Weighted clusters for the spin-1/2 Heisenberg model on a four-coordinated tetragonal net, J = (1, 1, 1)

Spins 1/2 sit on an infinite four-coordinated tetragonal net. Its 3D cell has eight sites (A1 to A8), and A8(0,1,1) is A8 shifted by (0,1,1) cells. Each cell's 16 bonds form three symmetry classes:
class 1, J₁ = 1: A1–A2, A1–A3, A2–A5, A3–A5, A4–A6, A4–A8, A6–A7, A7–A8 (making squares)
class 2, J₂ = 1: A1–A4, A2–A8(0,1,1), A3–A6(1,1,1), A5–A7(0,1,0) (making dimers)
class 3, J₃ = 1: A1–A5(0,−1,0), A2–A3(−1,0,0), A4–A7(0,1,0), A6–A8(−1,0,0) (making dimers)
H = Σ J Sᵢ·Sⱼ counts each bond once, with ħ = 1. Bound the ground-state energy per site, e.

Bounds are rounded outwards (lower ones down, upper ones up), and a tiny safety margin can shift even round values. Unless stated otherwise, gaps and percentages come from the printed numbers.

Let c₁, c₂, c₃ be the means of ⟨S·S⟩ over each class. Then e = c₁ + 0.5 c₂ + 0.5 c₃. Adding angular momenta shows 2c₁ + c₂ + c₃ ≥ −3/2 on a four-arm star (A1, A2, A3, A4, A5(0,−1,0)). Multiplying by 0.5 gives e ≥ −0.7500.

Any state bounds e from above. These repeat a unit along the given cell vectors, perhaps with commuting or disjoint gates on top, so that interval arithmetic can evaluate them on the infinite lattice.
optimized unit | repeated by | e ≤
16 unentangled spins | (1,1,0) (1,0,1) (0,1,1) | −0.4045
16 spins with 32 commuting gates exp(−iθSᶻSᶻ), one a bond, in local axes | (1,1,0) (1,0,1) (0,1,1) | −0.5452
one 16-site cluster | (1,1,0) (1,0,1) (0,1,1) | −0.5203
one 16-site cluster joined by three 4-site gates | (1,1,0) (1,0,1) (0,1,1) | −0.5622

For Anderson's cluster bound, spread one cell's total couplings, 8 for c₁, 4 for c₂ and 4 for c₃, over the matching terms in a cluster, to make an operator W. Averaged over its symmetry copies, ⟨W⟩ = 8e in the ground state, so e ≥ λ/8 for its lowest eigenvalue λ. The weights can be tuned, and other terms added with weights that cancel over equivalent places, since neither changes that average. These are six of 50 clusters tried with tuned weights, each the best trade-off of bound and simplicity in its size range, except III, picked as a weaker contrast:
I, A1 with three of its four neighbours and two further sites: A1, A5(0,−1,0), A2, A3, A8(0,1,1), A6(1,1,1)
II, a class-3 bond with two of its six neighbours and four further sites: A1, A5(0,−1,0), A4, A7, A6, A8, A4(0,−1,0), A7(0,1,0)
III, a class-1 square with four of its eight neighbours: A1, A2, A5, A3, A4, A7(0,1,0), A8(0,1,1), A6(1,1,1)
IV, a class-3 bond with two of its six neighbours and six further sites: A1, A5(0,−1,0), A4, A7, A6, A8, A4(0,−1,0), A7(0,1,0), A2(0,−1,−1), A3(−1,−1,−1)
V, a class-1 square with its eight neighbours: A1, A2, A5, A3, A4, A7(0,1,0), A8(0,1,1), A6(1,1,1), A1(0,1,0), A2(1,0,0), A3(−1,0,0), A5(0,−1,0)
VI, a class-3 bond with its six neighbours and eight further sites: A1, A5(0,−1,0), A4, A7, A6, A8, A4(0,−1,0), A7(0,1,0), A5, A1(0,−1,0), A2, A3, A2(0,−1,0), A3(0,−1,0), A2(0,−1,−1), A3(−1,−1,−1)

The table has certified lower bounds on e, with the number of free weights in brackets. The gap is from a row's best bound to the best trial state's energy, relative to that energy's magnitude, 0.5622.
cluster | sites | bonds by class | equal weights | tuned weights | added pair terms | added four-site terms | gap | seconds
I | 6 | 2+2+2 | −0.7501 | −0.7501 (1) | none free | none free | 33% | <0.1
II | 8 | 4+2+3 | −0.7017 | −0.6820 (1) | −0.6463 (3) | none free | 15% | 0.3
III | 8 | 4+4+2 | −0.8854 | none free | none free | none free | 57% | <0.1
IV | 10 | 4+4+4 | −0.7284 | −0.6730 (3) | −0.6456 (7) | −0.6421 (35) | 14% | 0.7
V | 12 | 4+4+6 | −0.6860 | −0.6632 (1) | −0.6402 (2) | none free | 14% | 0.4
VI | 16 | 12+6+4 | −0.7170 | −0.6573 (6) | −0.6348 (18) | not run | 13% | 19
On VI, tuned weights close 39% of the gap from −0.7170 and added pair terms 15%. The 6 sites of I beat the 8 of III by 0.1353.

Number the sites of VI from 1 to 16. Each row's terms share its weight evenly.
for | terms | equal weight | mean in a ground state of that W | tuned weight
c₁ | 1–11, 1–12, 2–13, 2–14 | 8/3 | −0.432 | 3.07
c₁ | 3–5, 3–6, 4–5, 4–6 | 8/3 | −0.332 | 4.4
c₁ | 9–11, 9–12, 10–13, 10–14 | 8/3 | −0.462 | 0.53
c₂ | 1–3, 2–4 | 4/3 | −0.060 | 3.13
c₂ | 5–16, 6–15 | 4/3 | −0.086 | 0.5
c₂ | 7–10, 8–9 | 4/3 | −0.189 | 0.37
c₃ | 1–2 | 1 | −0.300 | 1.87
c₃ | 3–8, 4–7 | 2 | −0.501 | 1.96
c₃ | 15–16 | 1 | −0.718 | 0.17
Equal weights let c₃ be −0.718 on 15–16 but −0.300 on the equivalent 1–2. Tuning gives these two terms the weights 0.17 and 1.9, and both means become −0.390 in a mixture of the tuned W's lowest states. For total Sᶻ = 0, 1, 2, 3, 4, W's lowest levels are −5.2599, −5.2569, −5.0749, −4.8252, −4.5617, and no other sector goes below the least of them. With these rounded weights, interval Cholesky factorization proves W ≥ −5.2600, so e ≥ −0.6575. The table's −0.6573 comes from a separate certificate, with the weights tuned to seven decimals.

That optimum still tells apart operators that the lattice makes equivalent. Added terms equalize the sets (a), (b) and (c) in turn, each the best of up to four tried, using nine of the twelve further free weights.
set | added terms | mean just before its turn | weight
(a) | S·S on 1–9, 2–10 | 0.149 | −1.37
(a) | S·S on 3–4 | 0.158 | −0.671
(a) | S·S on 5–6 | 0.237 | 0.474
(a) | S·S on 11–12, 13–14 | 0.250 | 1.567
(b) | S·S on 1–5, 1–6, 2–5, 2–6 | 0.046 | −1.236
(b) | S·S on 3–11, 3–12, 4–13, 4–14 | 0.090 | 1.439
(b) | S·S on 3–15, 3–16, 4–15, 4–16 | 0.065 | −0.153
(b) | S·S on 7–13, 7–14, 8–11, 8–12 | −0.016 | −0.05
(c) | S·S on 1–4, 2–3 | 0.010 | 0.052
(c) | S·S on 1–8, 2–7 | 0.018 | 0.263
(c) | S·S on 3–9, 4–10 | 0.001 | −0.167
(c) | S·S on 5–15, 6–16 | −0.002 | −0.148
The nine earlier weights are now 5.812, 2.171, 0.017, 3.732, 0.013, 0.255, 2.872, 1.129, −0.001. With this rounding, W ≥ −5.0810, so e ≥ −0.6352, a gain of 0.0223. With unrounded weights, the three steps bring 77%, 22% and 1% of the gain. The table's −0.6348 comes from a separate certificate, with all 18 free weights tuned to seven decimals.

The best lower bound is the table's entry for VI with added pair terms, whose certificate isn't printed. So −0.6348 ≤ e ≤ −0.5622, which is 0.1577 to 0.2303 below the unentangled state's −0.4045. Diagonalizing 16 sites with periods (1,1,0) (1,0,1) (0,1,1) gives an uncertified −0.6287.
uncertified mean | optimum of cluster VI | best trial state | difference × coefficient in e
c₁ | −0.3858 | −0.3778 | 0.0080
c₂ | −0.1482 | −0.1322 | 0.0080
c₃ | −0.3498 | −0.2366 | 0.0566
The last column adds up to 0.0726, which is cluster VI's gap.

Retuning cluster V, without added terms, at other values of J₃ gives these bounds, beside its uncertified means:
J₃ | e ≥ | c₁ | c₂ | c₃
0.25 | −0.5837 | −0.42 | −0.31 | −0.05
0.5 | −0.5988 | −0.43 | −0.26 | −0.17
0.75 | −0.6257 | −0.41 | −0.23 | −0.26
1.25 | −0.7113 | −0.35 | −0.20 | −0.42
1.5 | −0.7690 | −0.31 | −0.18 | −0.50
2 | −0.9063 | −0.23 | −0.16 | −0.59
Used as a trial state at another J₃, the original ground state has energy e + (0.5 c₃)(J₃ − 1), which can't be below that row's bound. Since e ≤ −0.5622, J₃ = 2 gives c₃ ≥ (−0.9063 + 0.5622)/0.5 ≥ −0.689 and J₃ = 0.25 gives c₃ ≤ (−0.5837 + 0.5622)/(−0.375) ≤ 0.058.